A spin glass with local fields on the three-leg ladder, repeating every 24 sites

The infinite three-leg ladder consists of the integer points (x, y) with y = 0, 2 (type A) or 1 (type B), with metric R² = x² + y². Spins σ = ±1 have H = −Σ J σσ′ − Σ η σ, with bonds on the pairs at R² = 1. The couplings have period (8,0). A cell's sites are a (0,0), b (1,0), c (2,0), d (3,0), e (4,0), f (5,0), g (6,0), h (7,0), i (0,1), j (1,1), k (2,1), l (3,1), m (4,1), n (5,1), o (6,1), p (7,1), q (0,2), r (1,2), s (2,2), t (3,2), u (4,2), v (5,2), w (6,2), x (7,2). Two letters name a bond, which may cross into the next cell. Unless listed, J = 1 and η = 0.

Sample 1: J = −1 on fg, lt, no, px, qr, qx, uv; η = −1 on a, d, l; η = 1 on c, o, s; η = −2 on g, p, r, t; η = 2 on f, u, x.
Sample 2: J = −1 on ai, ck, em, hp, ij, tu; η = −1 on p; η = 1 on d, e, m; η = −2 on q; η = 2 on f, o, r.
Sample 3: J = −1 on de, st; η = −1 on q, v; η = 1 on h, w; η = −2 on u; η = 2 on f, m.
Sample 4: J = −1 on ah, bj, cd, de, dl, ef, go, ij; η = −1 on h, i, s; η = 1 on n, o, u; η = −2 on b, g, j, p, w; η = 2 on f.

Bound each sample's ground-state energy per cell, E₀, over all configurations of the infinite lattice.

Per cell, E = −S + 2W, where S is the sum of the strengths |J| and |η|, and W is that sum over the broken (positive) terms. A loop with a negative product of J, or a path [a…b] with a negative product of J and its two end fields, must break one of these terms. If such loops and paths are weighted so that those through each term add to at most its strength, their total weight is at most W. Those tried here repeat no letter, paths have at most 6 terms, and loops must close in the infinite lattice.

Sample 1 has S = 60. Its shortest candidates have 3 terms ([cd], [go], [lt], [op], [rs], [st], [tu]), and the best weights give W ≥ 5. Breaking cd, lt, tu, o, s in every cell (a single letter is a field) would pay for these, but gives ijrq no break. Allowing up to 4, 5 terms (24, 55 candidates) gives 9, 10.
The certificate puts weight 1 on [go], [rs], [tu], ijrq, klts, opxw, [abc], [def]; 1/2 on mnvu, [lmu], [fnvu], [fnml]. So E₀ ≥ −60 + 2·10 = −40.
Setting σ = +1 only on f, n, v, w, x breaks ef, lt, mn, ow, qr, c, o, s, u, so W = 10 and E₀ = −40. The shortest loops and paths proved 50% of W. A ground state can break terms with spare strength only at zero density, and here these are ah, ai, bj, cd, ck, dl, em, fg, gh, hp, ip, jk, no, qx, vw, g, p, r, t, x.

Sample 2 has S = 52. Its shortest candidates have 3 terms ([em], [op], [qr]), and the best weights give W ≥ 3. Breaking em, op, qr in every cell would pay for these, but gives bckj no break. Allowing up to 4, 5 terms (12, 24 candidates) gives 5, 6.
The certificate puts weight 1 on [em], [op], [qr], bckj, lmut, [owxq]. So E₀ ≥ −52 + 2·6 = −40.
Setting σ = −1 only on i, p, q, x breaks ck, em, op, qr, tu, wx, so W = 6 and E₀ = −40. The shortest loops and paths proved 50% of W.

Sample 3 has S = 50. Its shortest candidates have 3 terms ([mu], [vw]), and the best weights give W ≥ 2. Breaking mu, vw in every cell would pay for these, but gives deml no break. Allowing up to 4, 5 terms (9, 18 candidates) gives 5, 6.
The certificate puts weight 1 on [mu], [vw], deml, klts, [hpiq], [mnvu]. So E₀ ≥ −50 + 2·6 = −38.
Setting σ = +1 on the whole cell breaks de, st, q, u, v, so W = 6 and E₀ = −38. The shortest loops and paths proved 33% of W.

Sample 4 has S = 58. Its shortest candidates have 3 terms ([bj], [fg], [ij], [op], [ow]), and the best weights give W ≥ 4. Breaking bj, fg, ij, o in every cell would pay for these, but gives ahpi no break. Allowing up to 4 terms (26 candidates) gives 9.
The certificate puts weight 1 on [bj], [fg], [ij], [op], efnm, [bah], [gow], [nvw], [stu]. So E₀ ≥ −58 + 2·9 = −40.
Setting σ = +1 only on d, f breaks ah, bj, fg, fn, go, ij, n, o, u, so W = 9 and E₀ = −40. The shortest loops and paths proved 44% of W.

All this took 0.2 s, with the cell's loops and paths already listed.